A ground-state bootstrap for a spin-½ chain with XZX, ZZ and X terms

Each site n ∈ ℤ has a spin ½, with Pauli matrices Xₙ, Yₙ, Zₙ, and

H = Σₙ [XₙZₙ₊₁Xₙ₊₂ − 0.5 ZₙZₙ₊₁ + 1.5 Xₙ].

Without a trial state, bound ⟨XₙZₙ₊₁⟩ and the energy per site, e, in every translation-invariant ground state.

Bounds are rounded outwards (lower ones down, upper ones up). Widths and percentages come from the printed bounds.

A ground state is stationary and no local operator A can lower its energy, so ⟨[H, A]⟩ = 0 and ⟨A†[H, A]⟩ ≥ 0. Here

[H, Xₙ] = 2i(−0.5Zₙ₋₁Yₙ − 0.5YₙZₙ₊₁ + Xₙ₋₁YₙXₙ₊₁),
[H, Yₙ] = 2i(1.5Zₙ + 0.5Zₙ₋₁Xₙ + 0.5XₙZₙ₊₁ + Xₙ₋₂Zₙ₋₁Zₙ − Xₙ₋₁XₙXₙ₊₁ + ZₙZₙ₊₁Xₙ₊₂),
[H, Zₙ] = 2i(−1.5Yₙ − Xₙ₋₂Zₙ₋₁Yₙ − YₙZₙ₊₁Xₙ₊₂).

A semidefinite program over locally translation-invariant density matrices on four spins gives only ⟨XₙZₙ₊₁⟩ ≥ −0.708. Each line adds one equation, or the real part of one inequality, rescaled and with its strings translated to the origin. It was picked for its gain and brevity, from up to 12 violated ones tried at that step. Its value at the previous optimum and the program's new bound follow.
- A = X₁Y₂ − iX₁Z₂: ⟨3X₁ + 2Z₁X₂ − 2Z₁Z₂ + 3X₁Z₂X₃ − Z₁Z₂X₃⟩ ≤ −3 (was 0.00), and now ⟨XₙZₙ₊₁⟩ ≥ −0.469.
- A = Y₁X₂: ⟨2X₁X₂ − 3Z₁X₂ + Y₁Y₂Z₃ − Z₁X₂X₃ − 2X₁Z₂Z₃X₄⟩ = 0 (was 1.12), and now ⟨XₙZₙ₊₁⟩ ≥ −0.411.
- A = X₁Y₂X₃: ⟨2X₁ − 3X₁Z₂X₃ + X₁Y₂Y₃Z₄ + Z₁Y₂Y₃X₄⟩ = 0 (was 2.58), and now ⟨XₙZₙ₊₁⟩ ≥ −0.370.
- A = X₁Y₂: ⟨2X₁X₂ − 3X₁Z₂ − X₁X₂Z₃ + Z₁Y₂Y₃ − 2X₁Z₂Z₃X₄⟩ = 0 (was 0.14), and now ⟨XₙZₙ₊₁⟩ ≥ −0.363.

Starting afresh from ⟨XₙZₙ₊₁⟩ ≤ 0.708:
- A = Y₁X₂ − iZ₁X₂: ⟨3X₁ + 2X₁Z₂ − 2Z₁Z₂ + 3X₁Z₂X₃ − X₁Z₂Z₃⟩ ≤ −3 (was 1.41), and now ⟨XₙZₙ₊₁⟩ ≤ 0.588.
- A = X₁Y₂: ⟨2X₁X₂ − 3X₁Z₂ − X₁X₂Z₃ + Z₁Y₂Y₃ − 2X₁Z₂Z₃X₄⟩ = 0 (was −1.29), and now ⟨XₙZₙ₊₁⟩ ≤ 0.525.
- A = Y₁X₂: ⟨2X₁X₂ − 3Z₁X₂ + Y₁Y₂Z₃ − Z₁X₂X₃ − 2X₁Z₂Z₃X₄⟩ = 0 (was 0.18), and now ⟨XₙZₙ₊₁⟩ ≤ 0.520.
- A = X₁Y₂X₃: ⟨2X₁ − 3X₁Z₂X₃ + X₁Y₂Y₃Z₄ + Z₁Y₂Y₃X₄⟩ = 0 (was 0.24), and now ⟨XₙZₙ₊₁⟩ ≤ 0.517.

Starting afresh from e ≤ 1.847:
- A = 2Y₁Y₂ − iY₁Z₂: ⟨15X₁ + 6X₁X₂ + 4Z₁X₂ − 5Z₁Z₂ + 11X₁Z₂X₃ − 2Z₁Z₂X₃ + 4X₁Z₂X₃X₄⟩ ≤ −6 (was 26.81), and now e ≤ 0.155.
- A = Y₁X₂ − iZ₁X₂: ⟨3X₁ + 2X₁Z₂ − 2Z₁Z₂ + 3X₁Z₂X₃ − X₁Z₂Z₃⟩ ≤ −3 (was 1.65), and now e ≤ −0.359.
- A = X₁Y₂X₃: ⟨2X₁ − 3X₁Z₂X₃ + X₁Y₂Y₃Z₄ + Z₁Y₂Y₃X₄⟩ = 0 (was 2.29), and now e ≤ −0.552.

The state may be averaged over complex conjugation and over the Pauli strings that commute with H, which settles many equations. With the remaining ones that fit the window (for single strings A within it), and the inequalities of all A on k adjacent spins, the bounds are as follows. Widths are those of e, relative to the estimate |e| ≈ 1.84237 from the trial state below.

spins | k | equations | ⟨XₙZₙ₊₁⟩ | e | width / |e| | time
3 | 1 | 1 | −0.658 to 0.630 | −1.848 to 0.163 | 109% | 0.06 s
4 | 2 | 6 | 0.035 to 0.506 | −1.847 to −1.372 | 26% | 0.1 s
5 | 3 | 28 | 0.5008 to 0.5021 | −1.8426 to −1.8408 | 0.098% | 2 s
6 | 3 | 120 | 0.50141 to 0.50190 | −1.84246 to −1.84152 | 0.051% | 39 s

A matrix-product state of bond dimension 16 has ⟨XₙZₙ₊₁⟩ = 0.5019 and proves e ≤ −1.84237. On five spins:

conditions | ⟨XₙZₙ₊₁⟩
equations only | −0.551 to 0.503
equations, k = 1 | −0.419 to 0.503
equations, k = 2 | 0.222 to 0.503
equations, k = 3 | 0.5008 to 0.5021
e ≤ −1.84237 only | 0.494 to 0.509
equations, k = 3, e ≤ −1.84237 | 0.50139 to 0.50198

The interval from commutators, of width 0.0013, is 12 times narrower than the one from the trial energy, of width 0.015. Without a trial state, the best bounds are 0.50141 ≤ ⟨XₙZₙ₊₁⟩ ≤ 0.50190 and −1.84246 ≤ e ≤ −1.84152. They come from the first table's row for six spins. The programs' certificates are not printed.